Consistent marginals for the spin-1 Heisenberg J₁–J₂ chain with a field along z

Each site n ∈ ℤ has a spin Sₙ of length 1 (ħ = 1), and

H = Σₙ [Sₙ·Sₙ₊₁ + 2 Sₙ·Sₙ₊₂ − 2 Sᶻₙ].

Bound the ground-state energy per site, e, by requiring a cluster's density matrix to look translation invariant.

Gaps and percentages come from the printed, rounded numbers, unless stated otherwise.

On S₁…S₅, sharing each term equally among its copies gives

K = (1/4) (S₁·S₂ + S₂·S₃ + S₃·S₄ + S₄·S₅) + (2/3) (S₁·S₃ + S₂·S₄ + S₃·S₅) − (2/5) (Sᶻ₁ + Sᶻ₂ + Sᶻ₃ + Sᶻ₄ + Sᶻ₅),

whose translates add up to H. The lowest sectors of K begin at −3.393 for total Sᶻ = 0 (51 states), −3.793 for 1 (45) and −3.453 for 2 (30). So e ≥ −3.793 (bounds are verified and rounded outwards). Averaged over translations, the true state has the same reduced density matrix (marginal) on S₁…S₄ and S₂…S₅, and minimizing ⟨K⟩ under that condition raises the bound to −3.157. To see what matters, each row below requires one more operator to have the same mean on all its copies in the cluster. Each was picked for its gain and simplicity, from up to 13 tried at that step.

operator | copies' means in the previous optimal density matrix | e ≥ | part of the full gain so far | lost if only this row is dropped (from unrounded values)
Sᶻₙ | 0.73, 0.02, −0.50, 0.02, 0.73 | −3.458 | 53% | 54%
Sₙ·Sₙ₊₂ | −1.39, −1.72, −1.39 | −3.316 | 75% | 29%
Sₙ·Sₙ₊₁ | −0.72, 0.20, 0.20, −0.72 | −3.222 | 90% | 16%
(Sᶻₙ)² | 0.56, 0.75, 0.64, 0.75, 0.56 | −3.213 | 91% | 1%

The multipliers of these conditions add terms that cancel between translates. Rounded, they give the certificate

K′ = 0.18 S₁·S₂ + 0.32 S₂·S₃ + 0.32 S₃·S₄ + 0.18 S₄·S₅ + 0.98 S₁·S₃ + 0.04 S₂·S₄ + 0.98 S₃·S₅ − 0.36 Sᶻ₁ − 0.1 Sᶻ₂ − 1.08 Sᶻ₃ − 0.1 Sᶻ₄ − 0.36 Sᶻ₅ − 0.06 (Sᶻ₁)² + 0.12 (Sᶻ₃)² − 0.06 (Sᶻ₅)².

The lowest sectors of K′ begin at −3.226 for total Sᶻ = 1, −3.233 for 2 and −3.236 for 3. So e ≥ −3.236. The last row's −3.213 uses the multipliers before rounding, and the full −3.157 uses all the conditions, in separate certificates.

Matrix-product states of bond dimension χ give e ≤ −2.540 (χ = 2), −2.850 (χ = 4), −2.890 (χ = 8), −2.912 (χ = 16) and −2.924 (χ = 32). The best product state found has −2.260, so the correlation energy is about 0.664. The table's three lower bounds impose no condition, equal means for the terms of H, and equal marginals. The gap from the third to −2.924 is given relative to the correlation energy.

cluster | states | no condition | terms of H | marginals | gap | time
S₁S₂S₃ | 27 | −14/3 | −4 | −4 | 162% | 0.4 s
S₁…S₄ | 81 | −4.094 | −4 | −4 | 162% | 0.09 s
S₁…S₅ | 243 | −3.793 | −3.222 | −3.157 | 35% | 0.3 s

Hence −3.157 ≤ e ≤ −2.924. The lower bound comes from the marginals on S₁…S₅, by a separate certificate that is not printed. On S₁…S₅, operators outside H close 22% of the gap left at −3.222.

uncertified mean | optimum on 5 spins | trial state
Sₙ·Sₙ₊₁ | −0.098 | −0.074
Sₙ·Sₙ₊₂ | −1.404 | −1.299
Sᶻₙ | 0.126 | 0.126
(Sᶻₙ)² | 0.625 | 0.610

The optimum has entropy 3.25 bits on S₁…S₅ but 3.66 on S₁…S₄, a drop that no translation-invariant state can have.

With coefficient g on O = Sᶻₙ, equal marginals within S₁…S₅ and freshly optimized trial states with χ ≤ 16 give:

g | e ≥ | e ≤ | product state | gap | ⟨O⟩ at the optimum | in the trial state
−0.5 | −3.060 | −2.814 | −2.075 | 33% | 0.020 | 0.012
−1 | −3.076 | −2.827 | −2.112 | 35% | 0.044 | 0.042
−2 | −3.157 | −2.912 | −2.260 | 38% | 0.126 | 0.129
−3 | −3.335 | −3.085 | −2.507 | 43% | 0.230 | 0.217
−4 | −3.618 | −3.347 | −2.853 | 55% | 0.333 | 0.308